A moment bootstrap for the Kondo lattice model on the honeycomb lattice at n = 1

Spin-½ electrons move on an infinite two-dimensional lattice with sites A and B in each cell. Each site i also has a localized spin ½, labelled i′. Each cell's bonds, with the far end's cell offset in brackets, are A–B, B–A(1,0), B–A(0,1). Each site has three bonds.

  H = −Σ_bonds t T_ij + Σ_sites J_K S_i·S_i′,

with T_ij = Σ_σ (c†_iσ c_jσ + h.c.), q_i = n_i − 1 and S_i the spin at i. Here t = 1 and J_K = −4. There is n = 1 electron per site, and e is the ground-state energy per site. Which families of operators raise the lower bound on e most?

Bounds on e are rounded outwards (lower ones down, upper ones up). Gaps and percentages come from the rounded bounds.

For any operators O_a, the matrix ⟨O_a† O_b⟩ is positive semidefinite. The expectation values (moments) of a ground state averaged over the symmetries of H, particle–hole included, obey this. So the least energy of all symmetric moments that do, and that have the given density, is a lower bound, which a sum of squares certifies. Sites are named by position, so B10 is site B of cell (1,0). The equation of motion
  [c↑(A11), H] = −[c↑(B01) + c↑(B10) + c↑(B11)] − 2(S(A11′)·σ c(A11))↑
suggests which O to try, with σ the Pauli matrices.

Positive density matrices on single bonds, kept throughout, give e ≥ −3.2966. At that optimum the amplitudes g = ⟨c†_i↑ c_j↑⟩ around the unprimed orbital of a site have Σg² = 3 × 0.470² ≈ 0.663, above Pauli's limit ⟨n↑⟩(1 − ⟨n↑⟩) = 0.500 × 0.500 ≈ 0.250. Operators are taken from windows: those of radius 0 to 2, counted in bonds, around the sites B00 A01 B01 A10 B10 A11 hold 6, 12 and 24 sites. Taking as O every c_i and c†_i in the largest window gives −2.4972. That optimum has Σg² = 3 × 0.267² ≈ 0.214. The orbital is empty, spin up, spin down or doubly occupied with probabilities 0.052, 0.448, 0.448 and 0.052, for which Cauchy–Schwarz allows 0.448(√0.052 + √0.052)² ≈ 0.093, so no state has these moments. Adding b_iσ = (2n_i,−σ − 1)c_iσ and S_i′ c_i gives −2.0553. With windows of radius 0, 1 and 2 this bound is −2.4021, −2.0786 and −2.0553.

Upper bounds come from trial states. Uncorrelated sites, filled at random so as to minimize just the on-site terms, have energy −1. A Fermi sea among frozen local spins (hardly any net spin) gives e ≤ −1.9099. Separate strips holding 13/15 of the bonds, in matrix-product states of bond dimension 120, give e ≤ −1.8582. A gap is the distance from a lower bound to −1.9099, relative to the energy −1 + 1.9099 = 0.9099 gained over the uncorrelated sites.

Each round now tries every remaining family and keeps the best. One-site operators fill the window of radius 2, and the others that of radius 1, which has 12 bonds. Here a pair i, j is a bond; l is two bonds from i. Adjoints and all spin components are included, and an index may be primed. The 3-site ρ is the density matrix of the sites A00 B00 A01. A ground state also has ⟨[H, O]⟩ = 0, which is tried for number-conserving O of low degree whose equation needs no new moments. Trials above a size limit were skipped. Each entry is the rise of the rounded lower bound, in percent of the distance 0.1454 from −2.0553 to the upper bound, and 0 stands for anything under 0.05.
family | new moments at first | round 1 | round 2 | round 3 | round 4 | round 5
{n_i, n_i², S_i S_i′, S_i, c†_i c_j} | 172 | 0.6 | 0.3 | 0.2 | 0.3 | not tried
{c_i c_i, c_i c_j} | 26 | 0.5 | 0.3 | 0.1 | 0.2 | 0
q_i c_j | 45 | 2.5 | 1.1 | 1.3 | 1.5 | 0.8
S_i c_j | 163 | 13.5 | kept | kept | kept | kept
c†_i c_j c_j | 45 | 1.3 | 0.8 | 0.8 | 1.7 | 0.9
q_i q_j | 8 | 0 | 0 | 0 | 0 | 0
{c†_i b_j, b†_i b_j} | 103 | 0 | 0 | 0 | 0.1 | 0
S_i b_j | 163 | 4.6 | 4.3 | 2.8 | 4.3 | kept
c†_i c_l | 58 | 0 | 0 | 0 | 0 | 0
c_i c_l | 32 | 0 | 0 | 0 | 0 | 0
q_i c_l | 80 | 0 | 0 | 0 | 0.1 | not tried
S_i c_l | 322 | 3.2 | 8.3 | kept | kept | kept
3-site ρ | 387 | 2.7 | 8.0 | 5.4 | kept | kept
⟨[H, O]⟩ = 0 | 0 | 0 | 0.1 | 0.2 | 1.0 | 0.8
Once S_i c_j is in, the gain from 3-site ρ grows from 2.7% to 8.0%. Once S_i c_j is in, the gain from S_i c_l grows from 3.2% to 8.3%.

In the ladder each row adds to those above it. The last columns are some uncertified means at one optimum. Sums and limits use their unrounded values.
added | moments | largest matrix | seconds for this solve alone | lower bound | gap | S_i·S_i′ | T_ij | Σg² | its Cauchy–Schwarz limit
bonds only | 25 | 10 | <0.1 | −3.2966 | 152% | 0.119 | 1.881 | 0.663 | 0.245
c_i | 32 | 24 | <0.1 | −2.4972 | 65% | 0.224 | 1.068 | 0.214 | 0.093
{b_i, S_i′ c_i} | 74 | 72 | <0.1 | −2.0553 | 16% | 0.161 | 0.941 | 0.166 | 0.226
S_i c_j | 237 | 120 | 0.3 | −2.0357 | 14% | 0.155 | 0.945 | 0.167 | 0.230
S_i c_l | 683 | 192 | 4 | −2.0236 | 12% | 0.154 | 0.937 | 0.165 | 0.232
3-site ρ | 1050 | 192 | 6 | −2.0157 | 12% | 0.153 | 0.937 | 0.165 | 0.231
S_i b_j | 1456 | 240 | 11 | −2.0094 | 11% | 0.150 | 0.941 | 0.166 | 0.232
c†_i c_j c_j | 1586 | 264 | 16 | −2.0081 | 11% | 0.149 | 0.940 | 0.166 | 0.232
A spin with three neighbours has Σ_j S_i·S_j ≥ −1.25. In the row 'c_i', the unprimed orbital of a site holds a spin with probability 0.896, which allows −1.120, yet the sum is −1.386. The later rows respect this to 0.01 on that orbital.

From the bound −2.0081 after round 5, leaving out {b_i, S_i′ c_i} costs 0.1353; c_i costs 0.0915; S_i c_j costs 0.0172; 3-site ρ costs 0.0102; S_i c_l costs 0.0074; S_i b_j costs 0.0052; c†_i c_j c_j costs 0.0013.

The gap 0.0982 of the best bound splits among the terms of H by the difference of their uncertified means:
term | coefficient per site | mean in the bound | in the best trial state | part of the gap
S_i·S_i′ | −4 | 0.1495 | 0.1439 | 0.022
T_ij | −1.5 | 0.9402 | 0.8896 | 0.076

Result: −2.0081 ≤ e ≤ −1.9099, a gap of 11%.